The second G° level of three bosons on a centre of charge 4, by projecting the repulsion

Three identical spinless bosons of unit mass and charge −1 move around a fixed charge Z = 4. In the continuum and in atomic units, H = Σᵢ(pᵢ²/2 − 4/rᵢ) + Σᵢ<ⱼ 1/rᵢⱼ. The sector G° has L = 4 and odd parity, with multiplets at E₁ ≤ E₂ ≤ …. Enclose E₂.

Bounds and ranges are rounded outwards (lower ends down, upper ends up), with levels without repulsion and the blocks' levels rounded down. The shares kept and each step's gap come from the printed numbers.

Without repulsion the orbitals lie at −8/n², and G° begins with 1s2p5g at −10.32; 1s2p6g at −10.2223; 1s2p7g at −10.1633. So E₂ ≥ −10.2223. As Z → ∞ the second level becomes 1s2p6g. The hydrogenic Slater integrals of 1s2p6g, in units of Z, are F⁰ = 59/243, G¹ = 112/2187 for 1s2p; F⁰ = 0.02778, G⁴ = 1.071×10⁻⁷ for 1s6g; F⁰ = 0.02777, F² = 0.001510, G³ = 1.174×10⁻⁴, G⁵ = 8.265×10⁻⁵ for 2p6g.

For a projector P on pair functions, Cauchy–Schwarz gives 1/r₁₂ ≥ P(P r₁₂ P)⁻¹P (Bazley). With a single function this replaces ⟨1/r₁₂⟩ by 1/⟨r₁₂⟩. At Z = 4 the three pairs of 1s2p6g G° are:
pair | number | ⟨1/r₁₂⟩ | ⟨r₁₂⟩ | share kept
1s2p P° | 1 | F⁰ + G¹/3 = 1.039 | 1.277 | 75%
1s6g G | 1 | F⁰ + G⁴/9 = 0.1111 | 11.01 | 82%
2p6g G° | 1 | F⁰ − F²/5 − G³/21 + G⁵/33 = 0.1099 | 11.08 | 82%
Summed over pairs, that keeps 0.964 of a repulsion of 1.26.

Let P cover all pairs from 1s, 2p, 5g–6g, so that a boson outside this set feels no repulsion. Lower all omitted orbitals of each l to the first of them, written for instance ≥3d (Fox). This comparison Hamiltonian splits into blocks. The inner block, with all three in the set, has seven states, starting at −9.2938 and −9.1908. The others have infinitely degenerate levels. Here are the lowest few, one for each symmetry of the core, which is named by its largest component:
1s + ≥3d, ≥4f: −8.0000 − 8/9 − 8/16 ≥ −9.3889
1s2p P° + ≥7g: −9.2170 − 8/49 ≥ −9.3803
1s5g G + ≥3p: −8.1804 − 8/9 ≥ −9.0693
The first undercuts −9.1908, so E₂ ≥ −9.3889.

Next we add hydrogenic shells or compact orbitals r^(l+j) exp(−3.2r), j = 0, 1, …, whose one-boson levels are also replaced by lower bounds. Compact (1,1) means one s and one p in all. At each step E₂ lies above the lesser of the two block columns, and below full CI in the same orbitals, all verified in interval arithmetic. Gaps are relative to 1.0560, the best CI energy's rise above −10.2223, and times leave out the integrals and the other moves.
step | added | states | inner block's second level | lowest other block | CI | gap | seconds | other moves tried, and their gaps
1 | 1s, 2p, 5g–6g | 7 | −9.1908 | 1s + ≥3d, ≥4f at −9.3889 | −8.8899 | 47% | 0.04 | –
2 | 3d, 7g–8g | 39 | −9.2704 | P° + ≥9g at −9.3139 | −9.0157 | 28% | 0.02 | compact (1,1): 39%
3 | compact (1,1) | 86 | −9.2313 | P° + ≥9g at −9.2746 | −9.1065 | 16% | 0.02 | 9g–10g: 25%
4 | compact (2,2,1) | 186 | −9.1846 | P° + ≥9g at −9.2278 | −9.1482 | 7.5% | 0.04 | 9g–10g: 13%
5 | 9g–10g | 327 | −9.1851 | P° + ≥11g at −9.1952 | −9.1492 | 4.4% | 0.09 | –
6 | compact (3,3,2,1) | 840 | −9.1781 | P° + ≥11g at −9.1881 | −9.1608 | 2.6% | 0.1 | 11g: 3.4%
7 | 11g | 1032 | −9.1781 | P° + ≥12g at −9.1775 | −9.1608 | 1.6% | 0.1 | compact (5,4,3,2): 1.8%
8 | compact (5,4,3,2) | 1955 | −9.1743 | P° + ≥12g at −9.1737 | −9.1649 | 0.89% | 0.2 | 3p, 12g: 1.1%
9 | compact (7,6,5,4,3) | 6881 | −9.1714 | P° + ≥12g at −9.1709 | −9.1663 | 0.48% | 0.6 | 3p, 12g: 0.76%
10 | 3p, 12g | 8304 | −9.1714 | P° + ≥13g at −9.1627 | −9.1663 | 0.48% | 0.7 | –
Step 2 moves the limiting block's ≥3d to ≥4d, worth 8(1/9 − 1/16) = 0.389, and the bound, now set by P° + ≥9g, gains 0.0750. Step 5 moves the limiting block's ≥9g to ≥11g, worth 8(1/81 − 1/121) = 0.0326, and the bound, now set by P° + ≥11g, gains 0.0326. Thus −9.1714 ≤ E₂ ≤ −9.1663, from step 10.

These diagnostics are uncertified, and use unrounded values. The last CI state's repulsion of 0.857 comes mainly from the pair symmetries below. The fourth column is the share that the projection misses in each step's own CI state. The last is how far the second inner level, whichever state that then is, falls if this symmetry's repulsion is dropped.
symmetry | pairs | repulsion | missed at steps 1–10 | fall
P° | 1.00 | 0.746 | 25%, 24%, 5.0%, 2.2%, 2.2%, 1.3%, 1.3%, 0.95%, 0.59%, 0.59% | 0.885
G | 1.00 | 0.0560 | 13%, 0.27%, 0.27%, 0.27%, 0.049%, 0.049%, 0.049%, 0.049%, 0.046%, 0.046% | 0.0707
G° | 1.00 | 0.0557 | 13%, 0.51%, 0.57%, 0.64%, 0.39%, 0.43%, 0.43%, 0.45%, 0.46%, 0.46% | 0.0690
In all 0.0047 is missed, 94% of it in P° pairs, against a last gap of 0.0051. Traces aside, the CI state (in brackets, the inner block's) has 1.000 (1.000) s, 1.000 (1.000) p and 1.000 (1.000) g bosons, and in unscreened orbitals it includes 37% (38%) 1s2p7g, 36% (35%) 1s2p8g, 12% (12%) 1s2p5g and 3.7% (3.7%) 1s3p7g.

A core with L = 0 and even parity can't couple with a free boson to G°. The G° continuum starts at the lowest P° level of two bosons, which a separate calculation puts in [−9.1108, −9.1107]. So E₂ is bound by 0.0555 to 0.0607. Step 10's other eigenvalues put E₁ in [−9.1963, −9.1910]. With the inner block's next level in place of its second, the lower bound on E₃ first clears −9.1663 at step 10, with −9.1627, which proves E₃ − E₂ ≥ 0.0036.

Beyond first order, Δ = E₂ + (23/36)Z² − 0.31511Z lies in [−0.2097, −0.2045]. Projection and CI at other charges give:
Z = 6 (1s, 2p–3p, 5g–9g + 25 compact): E₂ in [−21.328, −21.315], Δ in [−0.219, −0.205]
Z = 10 (1s, 2p–4p, 5g–9g + 25 compact): E₂ in [−60.975, −60.944], Δ in [−0.238, −0.206]